Casimir inequalities for a spin-(1, 3/2) Heisenberg strip with two sites and one pentagon per cell

Each cell n ∈ ℤ has spins aₙ and bₙ of lengths 1 and 3/2 (ħ = 1), and

H = Σₙ [−2 aₙ·bₙ + aₙ·aₙ₊₁ + bₙ·bₙ₊₂].

Bound the ground-state energy per cell, e, in exact rationals by adding angular momenta.

Bounds and percentage ranges are rounded outwards (lower ends down, upper ends up), but a fraction's decimal after ≈ is rounded to the nearest. The gap and percentages come from the printed bounds.

Averaged over n, let x = ⟨aₙ·bₙ⟩, y = ⟨aₙ·aₙ₊₁⟩ and z = ⟨bₙ·bₙ₊₂⟩, so that e = −2x + y + z. A block here is two groups of spins, with one coupling inside each and one between them. The pairs in a group of total length A add up to [A(A + 1) − Σs(s + 1)]/2, and groups of lengths A ≥ B have a scalar product in [−B(A + 1), AB]. A block's lowest level, averaged over its images under the lattice's symmetries, is a linear inequality on the means, and a linear program combines these.

Single bonds give x ≤ 3/2, y ≥ −2 and z ≥ −15/4, so e ≥ −3 − 2 − 15/4 = −35/4 = −8.75.

Blocks of three spins:
- a₂·(a₁ + a₃) ≥ −1×(2 + 1), so y ≥ −3/2 (the last optimum had −2).
- b₃·(b₁ + b₅) ≥ −3/2×(3 + 1), so z ≥ −3 (was −15/4).
Then e = −2x + y + z ≥ −3 − 3/2 − 3 = −15/2 = −7.5. An optimal point is x = 3/2, y = −3/2, z = −3. Such blocks of four, five or six gain nothing in x, y and z alone.

Bring in the uncoupled p = ⟨aₙ·bₙ₊₁ + bₙ·aₙ₊₁⟩/2 and q = ⟨aₙ·bₙ₊₂ + bₙ·aₙ₊₂⟩/2, which must cancel in the end:
- With a₁ + a₂ of length 0, 1 or 2, −2 b₁·(a₁ + a₂) + 3 a₁·a₂ is at least 0 − 6 = −6, −3 − 3 = −6 or −6 + 3 = −3, so −2x + 3y − 2p ≥ −6.
- With b₁ + b₃ of length 0, 1, 2 or 3, −a₃·(b₁ + b₃) + b₁·b₃ is at least 0 − 15/4 = −15/4, −1 − 11/4 = −15/4, −2 − 3/4 = −11/4 or −3 + 9/4 = −3/4, so −x + z − q ≥ −15/4.
- With a₂ + a₃ of length 0, 1 or 2, (b₁ + b₄)·(a₂ + a₃) + 4 a₂·a₃ is at least 0 − 8 = −8, −4 − 4 = −8 or −8 + 4 = −4, so 2y + p + q ≥ −4.
Then e = −(10/7)x + (1/7)(−2x + 3y − 2p) + (2/7)(−x + z − q) + (2/7)(2y + p + q) + (5/7)z ≥ −15/7 − 6/7 − 15/14 − 8/7 − 15/7 = −103/14 ≈ −7.3571. An optimal point is x = 3/2, y = −19/14, z = −3, p = −15/28, q = −3/4.

Bring in the uncoupled r = ⟨aₙ·bₙ₊₄ + bₙ·aₙ₊₄⟩/2 and t = ⟨bₙ·bₙ₊₄⟩, which must cancel in the end:
- With b₁ + b₃ + b₅ of length ½, 3/2, 5/2, 7/2 or 9/2, −3 a₅·(b₁ + b₃ + b₅) + 2 (b₁·b₃ + b₁·b₅ + b₃·b₅) is at least −12, −12, −10, −6 or 0, so −3x + 4z − 3q − 3r + 2t ≥ −12.
- With b₁ + a₅ of length ½, 3/2 or 5/2, −5 b₅·(b₁ + a₅) + 3 b₁·a₅ is at least −15/4 − 15/2 = −45/4, −45/4 − 3 = −57/4 or −75/4 + 9/2 = −57/4, so −5x + 3r − 5t ≥ −57/4.
- With b₁ + b₅ of length 0, 1, 2 or 3, 2 b₃·(b₁ + b₅) + b₁·b₅ is at least 0 − 15/4 = −15/4, −5 − 11/4 = −31/4, −9 − 3/4 = −39/4 or −12 + 9/4 = −39/4, so 4z + t ≥ −39/4.
Then e = −(15/13)x + (1/7)(−2x + 3y − 2p) + (11/91)(−x + z − q) + (5/91)(−3x + 4z − 3q − 3r + 2t) + (5/91)(−5x + 3r − 5t) + (2/7)(2y + p + q) + (15/91)(4z + t) ≥ −45/26 − 6/7 − 165/364 − 60/91 − 285/364 − 8/7 − 45/28 = −2633/364 ≈ −7.2335. An optimal point is x = 3/2, y = −128/91, z = −147/52, p = −111/182, q = −15/26, r = 9/26, t = 81/52.

All two-group blocks of up to six among nine consecutive spins (ordered a₁, b₁, a₂, …), with 13 unknowns, give e ≥ −7.0178 from 12 inequalities, a separate certificate that is not printed. The uncoupled p, q, r and t were picked with hindsight, by trying subsets of the means in this program's certificate.

From above, take products of blocks in which two groups at full length are coupled to their least total spin. The projection theorem gives the moments, and a bond between blocks has their product. Periods of 1, 2, 3 and 4 cells were searched.
- Single spins, repeated every four cells: point a₁, b₁, a₄, b₄ up and a₂, b₂, a₃, b₃ down. Then x = 3/2, y = (−2×1 + 2×1)/4 = 0 and z = −9/4, so e ≤ −21/4 = −5.25.
- Pairs: nothing lower was found.
- Up to five spins: nothing lower was found.

Numerically, locally translation-invariant density matrices on 7 spins certify e ≥ −6.359 (2 s for the best cluster tried), and a matrix-product state of bond dimension 32 certifies e ≤ −5.756 (2 s). The gap between the rational bounds −7.0178 (from all two-group blocks) and −21/4 is 1.77, about 31% of |e| ≈ 5.756. By the numerical bounds, the rational lower bound's own error is 37 to 72% of that gap.

The matrix-product state has x = 1.393, y = −0.333, z = −2.637, p = −0.112, q = −1.435, r = 1.215 and t = 1.981 (uncertified). Its excess over −2633/364, which includes its own error, is the sum of each inequality's slack times its multiplier:

inequality | slack | multiplier | product
x ≤ 3/2 | 0.107 | 15/13 | 0.123
−2x + 3y − 2p ≥ −6 | 2.439 | 1/7 | 0.348
−x + z − q ≥ −15/4 | 1.155 | 11/91 | 0.140
−3x + 4z − 3q − 3r + 2t ≥ −12 | 1.895 | 5/91 | 0.104
−5x + 3r − 5t ≥ −57/4 | 1.025 | 5/91 | 0.056
2y + p + q ≥ −4 | 1.787 | 2/7 | 0.511
4z + t ≥ −39/4 | 1.183 | 15/91 | 0.195

These products, from the rounded means, add up to 1.477.